Quantum Max Cut on a triangle-free graph with 12 vertices and 16 edges

On 12 qubits, hᵢⱼ = (1 − SWAPᵢⱼ)/2 projects on a singlet. Bound the top eigenvalue λ of Σ hᵢⱼ over the 16 edges 1–2, 1–11, 2–3, 2–8, 2–12, 3–4, 4–5, 5–6, 5–9, 5–12, 6–7, 7–8, 7–11, 9–10, 10–11, 11–12.

Bounds are rounded outwards (lower ones down, upper ones up). Percentages come from the printed bounds, and the share of λ that the matching achieves is rounded down.

Any state's score bounds λ from below. A maximum cut, {1,3,5,7,8,10,12} | {2,4,6,9,11}, misses 5–12, 7–8, and scores 14/2 as a product state. Singlets on the matching 1–11, 2–12, 3–4, 5–6, 7–8, 9–10 leave 1/4 on the other edges, and score 6 + 10/4 = 8.5.

From above, a star of d edges has Σh ≤ (d+1)/2, so the positive parts of 2⟨h⟩ − 1 form a fractional matching. Its dual, yᵢ + yⱼ ≥ 1 with y = 1 on {2,4,5,7,9,11} (0 elsewhere), gives λ ≤ (16 + 6)/2 = 11.

Squares of Hermitian operators are nonnegative, and expand by h² = h and {hᵢⱼ, hᵢₖ} = (hᵢⱼ + hᵢₖ − hⱼₖ)/2.
  (5 − 2(h₁,₂ + h₂,₃ + h₂,₈ + h₂,₁₂))² = 25 − 10(h₁,₂ + h₂,₃ + h₂,₈ + h₂,₁₂) − 2(h₁,₃ + h₁,₈ + h₁,₁₂ + h₃,₈ + h₃,₁₂ + h₈,₁₂), weight 9
  (5 − 4h₃,₄ − 2h₄,₅)² = 25 − 20h₃,₄ − 12h₄,₅ − 4h₃,₅, weight 3
  (4 − (h₄,₅ + h₅,₉) − 2(h₅,₆ + h₅,₁₂))² = 16 − 4.5(h₄,₅ + h₅,₉) − 8(h₅,₆ + h₅,₁₂) − (h₄,₆ + h₄,₁₂ + h₆,₉ + h₉,₁₂) − 0.5h₄,₉ − 2h₆,₁₂, weight 11
  (5 − 3(h₆,₇ + h₇,₈) − h₇,₁₁)² = 25 − 15(h₆,₇ + h₇,₈) − 6h₇,₁₁ − 4.5h₆,₈ − 1.5(h₆,₁₁ + h₈,₁₁), weight 6
  (5 − 2h₅,₉ − 4h₉,₁₀)² = 25 − 12h₅,₉ − 20h₉,₁₀ − 4h₅,₁₀, weight 3
  (4 − 3h₉,₁₀ − 2h₁₀,₁₁)² = 16 − 12h₉,₁₀ − 9h₁₀,₁₁ − 3h₉,₁₁, weight 2
  (8 − 4(h₁,₁₁ + h₁₁,₁₂) − 2h₇,₁₁ − 3h₁₀,₁₁)² = 64 − 30(h₁,₁₁ + h₁₁,₁₂) − 17h₇,₁₁ − 24h₁₀,₁₁ − 4(h₁,₇ + h₇,₁₂) − 6(h₁,₁₀ + h₁₀,₁₂) − 8h₁,₁₂ − 3h₇,₁₀, weight 3
The weighted sum is ≥ 0, with constant 9×25 + 3×25 + 11×16 + 6×25 + 3×25 + 2×16 + 3×64 = 925. Dropping non-edges, each coefficient of −h should reach 90:
  1–2: 9×10 = 90
  1–11: 3×30 = 90
  2–3: 9×10 = 90
  2–8: 9×10 = 90
  2–12: 9×10 = 90
  3–4: 3×20 = 60, short by 30
  4–5: 3×12 + 11×4.5 = 85.5, short by 4.5
  5–6: 11×8 = 88, short by 2
  5–9: 11×4.5 + 3×12 = 85.5, short by 4.5
  5–12: 11×8 = 88, short by 2
  6–7: 6×15 = 90
  7–8: 6×15 = 90
  7–11: 6×6 + 3×17 = 87, short by 3
  9–10: 3×20 + 2×12 = 84, short by 6
  10–11: 2×9 + 3×24 = 90
  11–12: 3×30 = 90
Since h ≤ 1, λ ≤ (925 + 52)/90 < 10.8556.

Diagonalization certifies 9.6713 ≤ λ ≤ 9.6714. Measured from the lower end, the stars are 14% off and these squares 12%. At level k of a hierarchy, a semidefinite program finds the best sum of squares of degree-k polynomials in Paulis or swaps:
  Pauli level 1 (66 moments): λ ≤ 13.9185, 44% off
  swap level 1 (1551 moments, 2 s): λ ≤ 9.9569, 3.0% off
  Pauli level 2 (1551 moments, 2 s): λ ≤ 9.7705, 1.0% off

Uncertified ⟨h⟩ at swap level 1 (in brackets, the top eigenstate): 0.64 (0.62) on 1–2, 0.72 (0.78) on 1–11, 0.48 (0.38) on 2–3, 0.57 (0.44) on 2–8, 0.62 (0.73) on 2–12, 0.88 (0.94) on 3–4, 0.50 (0.41) on 4–5, 0.68 (0.78) on 5–6, 0.53 (0.47) on 5–9, 0.56 (0.42) on 5–12, 0.70 (0.60) on 6–7, 0.71 (0.84) on 7–8, 0.43 (0.31) on 7–11, 0.86 (0.90) on 9–10, 0.51 (0.43) on 10–11, 0.59 (0.63) on 11–12. The relaxation puts 12.050 on the 36 pairs within {1…5,9,10,11,12}, where a total spin ≥ 1/2 allows (9 − 1)(9 + 3)/8 = 12. That constraint alone gives 9.9548, closing 1% of the gap.

By the printed squares alone, the matching achieves 8.5/10.8556 ≥ 78.3% of λ.